Inner projections for two particles on a 3-sphere, with softened dipolar repulsion

Two spin-½ fermions on the surface of a 3-sphere in ℝ⁴ have H = −½(∇₁² + ∇₂²) + V, with V = 10/(1 + r³) along the chord r, for unit radius. E is the lowest level of symmetry ³Dᵉ, whose states are functions of r times x₁y₁ − x₂y₂.

Bounds are rounded outwards (lower ones down, upper ones up). Gaps come from the printed numbers.

Write the state as f(r) times the free state with orbital momenta 0 and 2. On f, H = 4 + K + V, and means ⟨…⟩ have the weight r⁴(4 − r²)^(3/2) on [0, 2]. Here Krᵏ = ¼k(k + 8) rᵏ − k(k + 3) rᵏ⁻², so Kr² = −10 + 5r² and Kr³ = −18r + (33/4)r³. Its levels are 0, 5, 12, … ⟨Krᵏ⟩ = 0 and ⟨r⟩ = μ = (4096/945)/π ≈ 1.379680 give ⟨r²⟩ = 2, ⟨r³⟩ = (24/11)μ, ⟨r⁴⟩ = 14/3, ⟨r⁵⟩ = (768/143)μ, ⟨r⁶⟩ = 12, ⟨r⁷⟩ = (2048/143)μ, ⟨r⁸⟩ = 33 and ⟨r⁹⟩ = (98304/2431)μ.

Schwarz's inequality gives V ≥ |g⟩⟨g|/⟨g²/V⟩ for any g. Choosing g = (K − ε)f makes this weaker repulsion solvable: it lifts as many of K's levels above ε as the quadratic form G = ⟨fg⟩ + ⟨g²/V⟩ has negative directions. Try f = 1, with Kf = 0 and 1/V = (1 + r³)/10:
⟨(1 + r³)f²⟩ = ⟨1 + r³⟩ = 1 + (24/11)μ.
So G ≈ 0.40102ε² − ε, negative from 0 to 2.494. Hence E − 4 ≥ 2.493.

At ε = 2.724, one level must be lifted:
f = 1 + 1.2r² − 0.14r³
g = −14.724 + 2.52r + 2.7312r² − 0.77364r³
⟨fg⟩ ≈ ⟨−14.724 + 2.52r − 14.9376r² + 4.31172r³ + 2.92464r⁴ − 1.31074r⁵ + 0.10831r⁶⟩ ≈ −22.9074
⟨g²/V⟩ ≈ ⟨21.6796 − 7.4209r − 7.4078r² + 25.3344r³ − 7.06487r⁴ − 7.83039r⁵ + 3.71459r⁶ + 0.356031r⁷ − 0.422593r⁸ + 0.0598519r⁹⟩ ≈ 22.9004.
G ≈ −0.0070 < 0, so E − 4 ≥ 2.724. Bazley's projection on 1, 2, 4, 8 and 16 of K's eigenfunctions gives 2.493, 2.7212, 2.72505, 2.72517904 and 2.725179223.

Building f from the first n of 1, r², r³, …, with Rayleigh–Ritz in the same, encloses E − 4. Gaps are relative to V's shift of this level, about 2.73.
n | lower | upper | gap | time
2 | 2.7212 | 2.7263 | 0.19% | 10 ms
3 | 2.72484 | 2.72527 | 0.016% | 10 ms
4 | 2.72508 | 2.72520 | 0.0044% | 20 ms
6 | 2.7251771 | 2.7251794 | 8.4×10⁻⁵% | 30 ms
8 | 2.725179213 | 2.725179225 | 4.4×10⁻⁷% | 40 ms
So, with Bazley's lower bound, 6.725179223 ≤ E ≤ 6.725179225.